Temple and Schur bounds for Fe₃ as a sulfide-bridged linear trimer

Sites 1, 3 are Fe³⁺ (s = 5/2); site 2 is Fe²⁺ (s = 2). H = Σ J Sᵢ·Sⱼ over 3 bonds (model values, cm⁻¹):
J = 200 on 1–3
J = 90 on 2–3
J = 80 on 1–2
Bound E(S), the lowest energy of total spin S, and find the ground state's spin.

Bounds are rounded outwards (lower ones down, upper ones up), and the terms of Schur's sum are rounded up. Errors and differences come from the printed numbers.

With S(…) summing spins, H is H₀ = 200 S₁·S₃ + 80 S(1,3)·S₂ plus V = 10 S₂·S₃. If S(1,3) has spin a, H₀ has Kambe's levels ε = 60 a(a+1) + 40 S(S+1) − 1990. Also 10 S₂·S₃ ≥ −10×2×(5/2 + 1) = −70.

By Weyl, a sector's nth level is at least its nth ε − 70; ρ is this bound for n = 2. Its first Kambe state has ⟨H⟩ = η ≥ E, where each bond of V adds J × projection factors × the dot product of the groups it joins. V's squared elements w to other states follow from 6j symbols, and only nonzero ones are listed. Temple gives E ≥ η − Σw/(ρ − η) if η < ρ. The Schur complement gives E ≥ L if L < ρ and Σ w/(ε − 70 − L) ≤ η − L.

S = 1, 3 multiplets: a = 1 at ε = −1790, 2 at −1550, 3 at −1190.
  η = −1790 + 10×(1/2)×(−3) = −1805, and ρ = −1620.
  To a = 2 at −1550: w = 10²×24/5 = 480
  Temple: E ≥ −1805 − 480/185 ≥ −1807.60.
  Schur: L = −1807.56 works, as 480/187.56 ≤ 2.56 ≤ 2.56.

S = 2, 5 multiplets: a = 0 at ε = −1750, 1 at −1630, 2 at −1390, 3 at −1030, …
  η = −1750 + 0 = −1750, and ρ = −1700.
  To a = 1 at −1630: w = 10²×35/2 = 1750
  Temple: E ≥ −1750 − 1750/50 ≥ −1785.00.
  Schur: L = −1773.74 works, as 1750/73.74 ≤ 23.733 ≤ 23.74.

Diagonalization certifies −1807.07250 ≤ E(1) ≤ −1807.07249. Errors from that upper end, relative to η − E ≈ −1805 + 1807.07249 = 2.07249, with Schur and Ritz keeping the lowest Kambe states exactly:
  Weyl: ≥ −1860 (2554%)
  Temple: ≥ −1807.60 (25%)
  1 state: ≥ −1807.56 (24%), ≤ −1805 (100%)
  2 states: ≥ −1807.07273 (0.012%), ≤ −1807.0683 (0.20%)

For other spins Weyl gives E(0) ≥ −1700 from a = 2, E(3) ≥ −1460 from a = 1, E(4) ≥ −900 from a = 2, and no less for the rest. So S = 1 is lowest, by between −1773.74 + 1807.07249 = 33.33249 and −1750 + 1807.0725 = 57.0725 cm⁻¹.